Thermal magnetization of the spin-½ anisotropic XY ferromagnet in a field on the two-leg ladder at T = 10

The infinite two-leg ladder has sites A and B in each cell (x). With a bare letter meaning cell 0, the bonds of type 1 are the translates of A–A(1) and B–B(1); those of type 2 are the translates of A–B. Each site has Pauli matrices X, Y, Z, and H is the sum of −2 XᵢXⱼ − YᵢYⱼ over bonds of type 1, −XᵢXⱼ − (1/2) YᵢYⱼ over bonds of type 2 and −2 Zᵢ over sites. Bound ⟨Z₁⟩, where spin 1 is on A, in any equilibrium state at temperature T = 10 that has all of H's symmetries.

Bounds are rounded outwards (lower ones down, upper ones up), unless marked "about". Gaps come from the printed numbers.

In equilibrium no local operator a can lower the free energy, which gives the energy–entropy balance ⟨a†[H,a]⟩/T ≥ ⟨a†a⟩ ln(⟨a†a⟩/⟨aa†⟩). The right side is convex, and so at least its tangent (1 + t)⟨a†a⟩ − c⟨aa†⟩ whenever c ≥ eᵗ.

Number the nearby sites 2 = A(1), 3 = A(−1), 4 = B, 5 = A(2), 6 = B(1). Then [H, X₁] = 2iZ₁Y₂ + 2iZ₁Y₃ + iZ₁Y₄ − 4iY₁ and [H, Z₁] = 4iY₁X₂ + 4iY₁X₃ − 2iX₁Y₂ − 2iX₁Y₃ + 2iY₁X₄ − iX₁Y₄, and so on. Symmetry, with complex conjugation, reduces the averages needed below to m₁ = ⟨Z₁⟩, m₂ = ⟨X₁X₂⟩, m₃ = ⟨Y₁Y₂⟩, m₄ = ⟨Y₁Y₄⟩, m₅ = ⟨X₁X₄⟩, m₆ = ⟨Z₁Z₂⟩, m₇ = ⟨Z₁Y₂Y₃⟩, m₈ = ⟨Z₁Y₂Y₄⟩, m₉ = ⟨Z₁X₂X₃⟩ and m₁₀ = ⟨Z₁X₂X₄⟩. Each inequality is scaled to whole numbers.

For a lower bound:
a = X₂ + iY₂ has ⟨a†a⟩ = 2 − 2m₁, ⟨aa†⟩ = 2 + 2m₁ and ⟨a†[H,a]⟩ = −8 + 8m₁ + 8m₂ + 4m₃ + m₄ + 2m₅, and with t = 1/4, c = 9/7 gives −51 + 411m₁ + 56m₂ + 28m₃ + 7m₄ + 14m₅ ≥ 0.
As no m exceeds 1 in size, m₁ ≥ −18/137, about −0.131.

For an upper bound:
a = X₂ − iY₂ + X₁ − iY₁ has ⟨a†a⟩ = 4 + 4m₁ + 2m₂ + 2m₃, ⟨aa†⟩ = 4 − 4m₁ + 2m₂ + 2m₃ and ⟨a†[H,a]⟩ = 16 + 4m₁ + 24m₂ + 16m₃ + 2m₄ + 4m₅ − 12m₆ − 4m₇ − 2m₈ − 8m₉ − 4m₁₀, and with t = 1/2, c = 5/3 gives 34 − 184m₁ + 41m₂ + 29m₃ + 3m₄ + 6m₅ − 18m₆ − 6m₇ − 3m₈ − 12m₉ − 6m₁₀ ≥ 0.
a = X₂ − iY₂ − X₁ + iY₁ has ⟨a†a⟩ = 4 + 4m₁ − 2m₂ − 2m₃, ⟨aa†⟩ = 4 − 4m₁ − 2m₂ − 2m₃ and ⟨a†[H,a]⟩ = 16 + 28m₁ + 8m₂ + 2m₄ + 4m₅ + 12m₆ + 4m₇ + 2m₈ + 8m₉ + 4m₁₀, and with t = 1, c = 11/4 gives 46 − 162m₁ − 7m₂ − 15m₃ + 2m₄ + 4m₅ + 12m₆ + 4m₇ + 2m₈ + 8m₉ + 4m₁₀ ≥ 0.
Added with weights 1, 2, these make 126 − 508m₁ + 27m₂ − m₃ + 7m₄ + 14m₅ + 6m₆ + 2m₇ + m₈ + 4m₉ + 2m₁₀ ≥ 0. As no m exceeds 1 in size, m₁ ≤ 95/254, about 0.374.

Imposing this for every a on k connected sites, at 12 equally spaced t up to ±0.6875, with stationarity and positive density matrices on k + 1 sites, is a semidefinite program. Gaps are relative to a 14-site cluster's uncertified 0.19.
k | shapes of k sites | unknown averages | m₁ ≥ | m₁ ≤ | gap | time
1 | 1 | 7 | −0.093 | 0.358 | 237% | 0.3 s
2 | 2 | 25 | 0.135 | 0.241 | 56% | 0.3 s
3 | 2 | 135 | 0.154 | 0.223 | 36% | 4 s

At k = 3, the range is [−0.962, 0.962] without the balance inequalities, [0.154, 0.369] with only the negative t, [0.131, 0.223] with only the positive t, and [0.153, 0.227] with four t up to ±0.5625. Leaving out stationarity gives [0.153, 0.225]. At other temperatures, with the t spaced to suit, it is [0.047, 0.052] at T = 40, [0.090, 0.107] at T = 20, [0.207, 0.425] at T = 5 and [0.176, 0.617] at T = 5/2.